Finite-size gap criteria for a 5-state chain with a matrix-product ground state

On an infinite chain with the states |0⟩, |1⟩, |2⟩, |3⟩, |4⟩, Ω has amplitudes ⋯A(s₁)A(s₂)⋯, where
A(0) = [[0,1,0], [0,0,1], [2,0,0]]
A(1) = [[2,0,0], [0,1,0], [0,0,−2]]
A(2) = [[1,0,0], [0,−1,0], [0,0,2]]
A(3) = [[0,0,1], [1,0,0], [0,−2,0]]
A(4) = [[0,1,0], [0,0,−1], [−2,0,0]]
In H = Σhᵢ, each h projects 2 adjacent sites on the kernel of their density matrix in Ω. Bound the bulk gap Δ.

All bounds are rounded outwards (lower ones down, upper ones up). The percentage width comes from the printed bounds.

The entries of A(s₁)A(s₂) give the 2-site states that occur in Ω:
(1,1): |03⟩ + 4|11⟩ + 2|12⟩ + 2|21⟩ + |22⟩ + 2|30⟩ − 2|34⟩ + |43⟩
(1,2): |01⟩ − |02⟩ + 2|10⟩ + 2|14⟩ + |20⟩ + |24⟩ − 2|33⟩ + |41⟩ − |42⟩
(1,3): |00⟩ − |04⟩ + 2|13⟩ + |23⟩ − 2|31⟩ + 2|32⟩ + |40⟩ − |44⟩
(2,1): 2|00⟩ − 2|04⟩ + |13⟩ − |23⟩ + 2|31⟩ + |32⟩ − 2|40⟩ + 2|44⟩
(2,2): −2|03⟩ + |11⟩ − |12⟩ − |21⟩ + |22⟩ + |30⟩ + |34⟩ + 2|43⟩
(2,3): −2|01⟩ + 2|02⟩ + |10⟩ − |14⟩ − |20⟩ + |24⟩ + |33⟩ + 2|41⟩ − 2|42⟩
(3,1): 4|01⟩ + 2|02⟩ − 4|10⟩ + 4|14⟩ + 4|20⟩ − 4|24⟩ − 2|33⟩ − 4|41⟩ − 2|42⟩
(3,2): 2|00⟩ + 2|04⟩ + 4|13⟩ − 4|23⟩ − 2|31⟩ + 2|32⟩ − 2|40⟩ − 2|44⟩
(3,3): 2|03⟩ + 4|11⟩ − 4|12⟩ − 4|21⟩ + 4|22⟩ − 2|30⟩ + 2|34⟩ − 2|43⟩
They span 9 of 25 dimensions. Products of length 2 span all 3×3 matrices and 3 sites have exactly 9 zero-energy states. So on any longer stretch those differ only by their end indices, and Ω is the infinite chain's only one. The range of h is the orthogonal complement, spanned by these vectors:
|00⟩ + |04⟩ + |40⟩ + |44⟩; |04⟩ + |13⟩ + |23⟩ + |31⟩; |00⟩ + |23⟩ − |32⟩ − |40⟩ − |44⟩; |00⟩ − |04⟩ − |13⟩ − |23⟩ + |31⟩ + |40⟩ − 2|44⟩; 2|13⟩ − 2|32⟩ + |40⟩ + |44⟩
|01⟩ − |20⟩ − |24⟩ + |41⟩; |02⟩ + |20⟩ + |24⟩ + |42⟩; |10⟩ − |14⟩ + |20⟩ − |24⟩; |01⟩ − |02⟩ − |10⟩ − |14⟩ + |41⟩ − |42⟩; |01⟩ + |02⟩ + |10⟩ − |14⟩ − |20⟩ − |33⟩ − |41⟩; |01⟩ + |14⟩ + |24⟩ + 2|33⟩
|12⟩ − |21⟩; |11⟩ − |12⟩ − 2|22⟩; |11⟩ + |12⟩ − |22⟩ − 2|30⟩ + |34⟩ + |43⟩; 2|03⟩ − |22⟩ + |30⟩ + 2|34⟩ + |43⟩; |03⟩ − |11⟩ − |21⟩ + |22⟩ − |30⟩ − 2|34⟩ + 2|43⟩

H² is H plus anticommutators, and only those of overlapping terms can be negative. Projectors obey {h₁,h₂} ≥ −c(h₁ + h₂), where c² is the largest eigenvalue x < 1 of h₁h₂. Its distinct blocks with such an x above 0:
On the 41 states connected to |000⟩ h₁ and h₂ have ranks 26 and 26; x = 0.847
On the 42 states connected to |001⟩ h₁ and h₂ have ranks 27 and 27; x = 0.774
On the 42 states connected to |003⟩ h₁ and h₂ have ranks 27 and 27; x = 0.829
So c ≤ 0.921: H² ≥ (1 − 2c)H has coefficient −0.842 and fails.

Finite-size criteria. Let εₘ be the least nonzero level of m consecutive terms. Here ε₃ ≥ 0.0753, so for weights wⱼ the translates of (Σwⱼhⱼ)² sum to at least ε₃(Σwⱼ)²H/3, by Cauchy–Schwarz. That sum counts the products of terms n apart with weight qₙ = Σwⱼwⱼ₊ₙ. Compared with q₁H², it lacks only products of commuting terms, which are ≥ 0, and h² = h bounds its excess.
Knabe's flat weights: w = (1, 1, 1), q = (3, 2, 1), so 2H² + H ≥ (3²/3)·0.0753H, which is empty unless ε₃ > 1/3.
Gosset and Mozgunov's j(m + 1 − j): w = (3, 4, 3), q = (34, 24, 9), so 24H² + 10H ≥ (10²/3)·0.0753H, which is empty unless ε₃ > 3/10.

The transfer map E(X) = ΣA(s)XA(s)ᵀ is [[5,2,1], [1,2,2], [8,4,8]] on X₁₁,X₂₂,X₃₃ and [[1,0,1], [−2,−4,4], [0,−2,−2]] on X₁₂,X₂₃,X₃₁ (likewise transposed). From (x − 2)²(x − 11)(x³ + 5x² + 10x − 20)² = 0 its top eigenvalue is λ = 11, with left eigenvector L = diag(19, 10, 13) and right R = diag(1, 1, 4). The next in modulus is 4.14e^(±0.77πi), so the correlation length is 1.02.

One site has density matrix [[111,0,0,0,−73], [0,294,−180,0,0], [0,−180,237,0,0], [0,0,0,138,0], [−73,0,0,0,111]]/891. A single mode Σₓe^(ikx)(Oₓ − ⟨O⟩)Ω is orthogonal to Ω, so Δ is at most its energy f/S, where f and S are the Fourier sums over all x of ⟨O₀†HOₓ⟩ and of the connected Cₓ = ⟨O₀†Oₓ⟩. Cₓ and S come from unrounded values. The 9 best distinct bounds from the |s⟩⟨t|, with k the best multiple of π/2 or π/3 for each O:
O | ⟨O⟩ | C₀, C₁, C₂ | f | k | S | Δ ≤
|1⟩⟨0| | 0 | 37/297, −250/9801, 26/11979 | 0.134 − 0.0166 cos k | π | 0.166 | 0.908
|1⟩⟨2| | −20/99 | 0.225, 518/9801, 0.0153 | 0.273 − 0.000575 cos k | 0 | 0.371 | 0.735
|1⟩⟨3| | 0 | 46/297, −388/9801, −28/3993 | 0.1644 − 0.04401 cos k | 2π/3 | 0.2239 | 0.833
|1⟩⟨4| | 0 | 37/297, −250/9801, −10/35937 | 0.1344 − 0.01910 cos k | 2π/3 | 0.1581 | 0.911
|2⟩⟨1| | −20/99 | 0.289, 518/9801, 0.0153 | 0.361 + 0.0356 cos k | 0 | 0.435 | 0.912
|2⟩⟨3| | 0 | 46/297, 38/9801, −0.0150 | 0.1695 + 0.05311 cos k | 2π/3 | 0.1851 | 0.773
|3⟩⟨1| | 0 | 98/297, −388/9801, −28/3993 | 0.340 − 0.00527 cos k | 2π/3 | 0.399 | 0.859
|3⟩⟨2| | 0 | 79/297, 38/9801, −0.0150 | 0.264 + 0.0722 cos k | 2π/3 | 0.296 | 0.770
|4⟩⟨3| | 0 | 46/297, −226/9801, −80/35937 | 0.170 − 0.00350 cos k | π | 0.194 | 0.895
Optimizing a plane wave of one tensor B that replaces the A's on 1, 2, 3 sites (36, 180, 900 parameters, 5 s) gives Δ ≤ 0.116, 0.109, 0.107 at k = 43π/48, 43π/48, 11π/12.

The lower bounds from each length follow, but no length makes a finite-size criterion positive. A semidefinite program also finds a γ for which H² − γH splits into positive m-term pieces and positive distant products, so Δ ≥ γ.
m | largest matrix | εₘ ≥ | unknowns in the program | γ | seconds
2 | 42 | 0.0796 | 51 | fails (≈ −0.33) | 0.07
3 | 209 | 0.0753 | 2301 | 0.0731 | 6

So 0.0731 ≤ Δ ≤ 0.107, a width of 32% of the upper bound.